Blume–Emery–Griffiths model on the strained honeycomb lattice, with J₁, J₂, K₁ and D

The infinite strained honeycomb lattice has sites (0,0), (0,2), repeated with periods (1,3) and (−1,3), with metric R² = 4x² + y². Each site has a spin S = 0 or ±1, and H = Σ J SᵢSⱼ + Σ K Sᵢ²Sⱼ² + Σ D Sᵢ², counting each pair once, with couplings labelled by symmetry class.

class | R² | example | pairs per site
1 | 4 | (0,0) to (0,2) | 1/2
2 | 5 | (1,−1) to (0,0) | 1

Bound the ground-state energy per site, E₀, for (J₁, J₂, K₁, D) = (12, −2, 13, 1), (5, 1, 4, 2), (−6, 1, 1, 2) and (4, 2, 1, 1).

With spatial averages Q = ⟨S²⟩, C = ⟨SᵢSⱼ⟩ and X = ⟨Sᵢ²Sⱼ²⟩, the energy per site is E = (1/2)J₁C₁ + J₂C₂ + (1/2)K₁X₁ + DQ. An inequality that holds in every state of a small cluster can be averaged over all the cluster's symmetry images. That makes it a linear constraint on these moments in any configuration, periodic or not. Below, a, b, c, … are the values on a cluster's sites, in order, and brackets give the classes of their pairs. Each step adds a constraint that the last optimum violates, and minimizes E again. The steps were picked from a wider search, with the final certificate known.

For (12, −2, 13, 1), E = Q + 6C₁ − 2C₂ + (13/2)X₁. Term by term, E ≥ −8 at the moments (Q, C₁, C₂, X₁) = (0, −1, 1, 0).
On the pair a (1,−1), b (0,0) [in class 2], the integer N = b−a has ⟨N⟩ = 0 and ⟨N²⟩ = 2Q − 2C₂, so N(N−1) ≥ 0 gives L₁ = Q − C₂ ≥ 0. It was −1 at the last optimum; now linear programming gives E ≥ −7 at (1, −1, 1, 0).
On (0,0), (0,2) [in class 1], ab + a²b² ≥ 0 in all 3² states, so L₂ = C₁ + X₁ ≥ 0. It was −1; now E ≥ −1 at (1, 0, 1, 0).
On the sites of L₂, −a² − b² + a²b² ≥ −1 in all 3² states, so L₃ = 1 − 2Q + X₁ ≥ 0. It was −1; now E ≥ −1/2 at (1/2, 0, 1/2, 0).
The certificate is E + 1/2 = 2L₁ + 6L₂ + (1/2)L₃, in which no term is negative. From above, a search of periodic cells suggests S = −1 where y ≡ 0, 5 mod 6; otherwise S = +1 (4-site cell). Per cell SᵢSⱼ sums to −2 over 2 and 4 over 4 pairs, and the moments are (1, −1, 1, 1), so E₀ = −1/2.
Relative to the ordering energy (a uniformly random configuration’s energy minus this one’s), 32/9 + 1/2 = 73/18, the gap went 185%, 160%, 12%, 0, and dropping one constraint reopens it to 37% (L₁), 148% (L₂) or 12% (L₃). The simpler choice of S = 0 everywhere has moments (0, 0, 0, 0), so the certificate's nonzero term is L₃ = 1, and it lies (1/2)·1 = 1/2 above the lower bound.

For (5, 1, 4, 2), E = 2Q + (5/2)C₁ + C₂ + 2X₁. With L₁ to L₃, E ≥ −3/2 at (0, −1, −1, 1).
On the sites of L₁, a² + b² + 2ab ≥ 0 in all 3² states, so L₄ = Q + C₂ ≥ 0. It was −1; now E ≥ −1/2 at (0, −1, 0, 1).
On the sites of L₂, a² + b² − 2a²b² ≥ 0 in all 3² states, so L₅ = Q − X₁ ≥ 0. It was −1; now E ≥ 0 at (0, 0, 0, 0).
The certificate is E = (5/2)L₂ + L₄ + (1/2)L₅ + (1/2)Q. Take S = 0 everywhere. Per cell SᵢSⱼ sums to 0 over 1 and 0 over 2 pairs, which matches the optimum, so E₀ = 0.
Relative to the ordering energy, 20/9, the gap went 68%, 23%, 0, and dropping one constraint reopens it to 113% (L₂), 45% (L₄) or 23% (L₅). For general couplings the multipliers are J₁/2 on L₂, J₂ on L₄, (J₁ − K₁)/2 on L₅ and (K₁ + 2D − J₁ − 2J₂)/2 on Q. Varying K₁ alone, the proof holds for 3 ≤ K₁ ≤ 5. Below 3 the structure is beaten by S = −1 where y ≡ 0 mod 3; otherwise S = +1 (2-site cell), with moments (1, −1, −1, 1).

For (−6, 1, 1, 2), E = 2Q − 3C₁ + C₂ + (1/2)X₁. With L₁ to L₅, E ≥ −3 at (0, 1, 0, 0).
On the sites of L₂, (a−b)(a−b−1) ≥ 0 gives L₆ = Q − C₁ ≥ 0. It was −1; now E ≥ −3/2 at (1, 1, −1, 1).
The certificate is E + 3/2 = (1/2)L₃ + L₄ + 2L₆ + (1 − C₁). Take S = −1 where x ≡ 0 mod 2; otherwise S = +1 (4-site cell). Per cell SᵢSⱼ sums to 2 over 2 and −4 over 4 pairs, which matches the optimum, so E₀ = −3/2.
Relative to the ordering energy, 14/9 + 3/2 = 55/18, the gap went 49%, 0, and dropping one constraint reopens it to 16% (L₃) or 49% (L₆). Dropping just L₄ costs nothing. As C₂ = −1 + L₄ − L₆ + (1 − C₁), and C₂ ≥ −1 always, any configuration within ε of E₀ has −1 ≤ C₂ ≤ −1 + ε.

For (4, 2, 1, 1), E = Q + 2C₁ + 2C₂ + (1/2)X₁. With L₁ to L₆, E ≥ −5/2 at (1, −1, −1, 1).
The certificate is E + 5/2 = (1/2)L₂ + L₄ + (3/2)(1 + C₁) + (1 + C₂). Take S = −1 where y ≡ 0 mod 3; otherwise S = +1 (2-site cell). Per cell SᵢSⱼ sums to −1 over 1 and −2 over 2 pairs, which matches the optimum, so E₀ = −5/2.
For general couplings the multipliers are K₁/2 on L₂, D on L₄, (J₁ − K₁)/2 on (1 + C₁) and J₂ − D on (1 + C₂). Varying D alone, the proof holds for 0 ≤ D ≤ 2.

The searches whose results were kept took 0.2 s.